Josephson array at offset charge 1/5 on the chain: moment bootstrap

On the infinite chain, each site has a phase θ and an integer charge n = −i∂/∂θ. A site has 2 neighbours. With ν = n − 1/5 and θ_ij = θ_i − θ_j,
H = ½ Σ ν_i² − (2/3) Σ_⟨ij⟩ cos θ_ij.
Bound the ground-state energy per site, e.

Bounds and proved ranges are rounded outwards (lower ends down, upper ends up). Gaps come from the rounded bounds.

A first lower bound is an uncertainty relation. Let C + iS = (2/3) Σ_j exp i(θ − θ_j) around a site, so that C² + S² ≤ 16/9. For A = ν − i(1/2)S, A†A ≥ 0 reads ν² ≥ ½C − ¼S². A site's energy is at least ½ν² − ½C ≥ (1/8)C² − ¼C − 2/9, so e ≥ −25/72. Using instead ν² ≥ 0.04 and C ≤ 4/3 gives −97/150.

Trial states give the upper bounds −0.1581 from a mean-field product with ⟨n⟩ = 0.19 and |⟨exp iθ⟩| = 0.74; −0.1873 from a product of clusters of 4 sites; −0.1936, −0.2031, −0.2040 and −0.2041 from matrix-product states of bond dimension 2, 4, 8 and 12.

The bootstrap works with the moments of a large periodic lattice's ground state, which stays a ground state when averaged over the space group, complex conjugation and the global phase. Let 1 be a neighbour of site 0, with a prime for another such neighbour, and average over the choices. Products are Weyl-ordered. Then
e = ½⟨ν²⟩ − (2/3)⟨cos(θ₀ − θ₁)⟩.
Minimizing this under constraints that the ground state obeys gives a lower bound. For any operators O, the matrix ⟨O†O′⟩ is positive (positivity), and ⟨[H, O]⟩ = 0 (stationarity). As no O can lower the energy, the matrix G(O, O′) = ½⟨O†[H, O′] + O′†[H, O]⟩ is positive too (stability). For example,
⟨[H, ν₀ exp i(θ₀ − θ₁)]⟩ = −1/3 − (1/3)⟨cos(θ₁ − θ₁′)⟩ − ⟨ν₀ν₁ cos(θ₀ − θ₁)⟩ + ⟨ν₀² cos(θ₀ − θ₁)⟩ + (1/3)⟨cos(2θ₀ − 2θ₁)⟩ + (1/3)⟨cos(2θ₀ − θ₁ − θ₁′)⟩ = 0
G(exp(iθ), exp(iθ)) = 1/2 + ⟨ν⟩
G(exp(−iθ), exp(−iθ)) = 1/2 − ⟨ν⟩
G(exp i(θ₀ − θ₁), exp i(θ₀ − θ₁)) = 1

The first rung is positivity for the operators 1, ν₀, and ν_j and exp ±iθ_0j for the 2 neighbours j of site 0. Later rungs add stationarity and stability, which grow with the moments in use, and these groups of operators (not counting any that the first rung has):
phases (15 operators): exp iθ within seven steps
far (24 operators): ν and exp iθ_ij on bonds with an end within four steps
two-step (6 operators): exp iθ_ik for two-step paths ijk that contain site 0
doubles (18 operators): exp 2iθ_ij on bonds with an end within two steps, and exp ±i(θ_ji + θ_jk) for paths ijk that contain site 0
kicks (76 operators): exp iθ_i times 1, ν_i, ν_j or exp iθ_ij, and adjoints, on the same bonds
currents (24 operators): ν_i exp ±iθ_ij there
integers: ⟨O†N(N − 1)O′⟩ is positive for phase factors O, as N = n₀ or n₀ + n_j is a whole number
Each dual certificate is checked in interval arithmetic. Its residual is controlled by a priori bounds from ⟨ν²⟩ ≤ 1.4, which holds because e is at most the energy of n = 0.

Each row keeps the earlier constraints. Where there was a choice, the first column shows the gap that each candidate would leave, and the best was taken. Gaps to −0.2041 are relative to the best trial state's gain over the state n = 0, which is 0.02 + 0.2041 = 0.2241.
gap if added | added | moments | largest matrix | e ≥ | gap | seconds (other candidates excluded)
– | first rung | 10 | 8 | −0.3115 | 48% | 0.01
phases 48%, far 38%, two-step 39%, doubles 27%, kicks 18%, currents 22%, integers 48%, stationarity 48%, stability 48% | kicks | 113 | 38 | −0.2454 | 18% | 0.05
phases 18%, far 17%, two-step 18%, doubles 18%, currents 18%, integers 18%, stationarity 18%, stability 18% | far | 145 | 38 | −0.2419 | 17% | 0.06
phases 17%, two-step 17%, doubles 16%, currents 16%, integers 16%, stationarity 16%, stability 17% | stationarity | 145 | 38 | −0.2405 | 16% | 0.06
phases 16%, two-step 16%, doubles 16%, currents 13%, integers 16%, stability 16% | currents | 210 | 56 | −0.2327 | 13% | 0.1
phases 13%, two-step 12%, doubles 11%, integers 12%, stability 13% | doubles | 288 | 74 | −0.2280 | 11% | 0.2
phases 11%, two-step 10%, integers 10%, stability 11% | two-step | 321 | 80 | −0.2272 | 10% | 0.2
phases 10%, integers 9.8%, stability 10% | integers | 481 | 80 | −0.2260 | 9.8% | 0.3
phases 9.8%, stability 9.8% | phases | 509 | 80 | −0.2260 | 9.8% | 0.4
– | stability | 678 | 80 | −0.2260 | 9.8% | 0.5
The last rung has 38 stationarity equations. Its gap is 14% without currents, 12% without far, 11% without doubles, 11% without stationarity, 10% without two-step, 10% without integers and still 9.8% without any one of kicks, phases or stability.

Some optimal moments of the first and last rungs follow. They are uncertified, and quantities at an optimum use their unrounded values. Extremizing a moment on the last rung, with the energy held below the best trial state's, proves a range for it. A dash marks a first-rung moment that isn't in e.
moment | first rung | last rung | proved range
⟨ν⟩ | – | −0.03 | −0.18 to 0.17
⟨ν²⟩ | 0.25 | 0.35 | 0.28 to 0.45
⟨cos(θ₀ − θ₁)⟩ | 0.65 | 0.60 | 0.51 to 0.65
⟨ν₀ν₁⟩ | – | −0.13 | −0.21 to −0.07
⟨cos(2θ₀ − 2θ₁)⟩ | – | 0.128 | 0.073 to 0.171
The mean charge ⟨n⟩ = ⟨ν⟩ + 1/5 is strictly between 0 and 1, which excludes a Mott insulator of integer filling. In all, −0.2260 ≤ e ≤ −0.2041. Fitted to the last rung's moments, the operator A ≈ ν₀ + 0.029 − 0.58i Σ_j sin θ_0j + 0.071i Σ_j sin 2θ_0j has ⟨A†A⟩ = 0.017 before rounding, against 0.35 for its first term alone, so its square is a nearly tight constraint.

With kicks, far, stationarity, currents and doubles added, at other Josephson couplings:
factor | e ≥ | trial state's e | ⟨ν⟩
1/4 | −0.015 | 0.007 | −0.21 to 0.21
1/2 | −0.063 | −0.034 | −0.24 to 0.24
2 | −0.670 | −0.652 | −0.19 to 0.19
4 | −1.694 | −1.676 | −0.19 to 0.19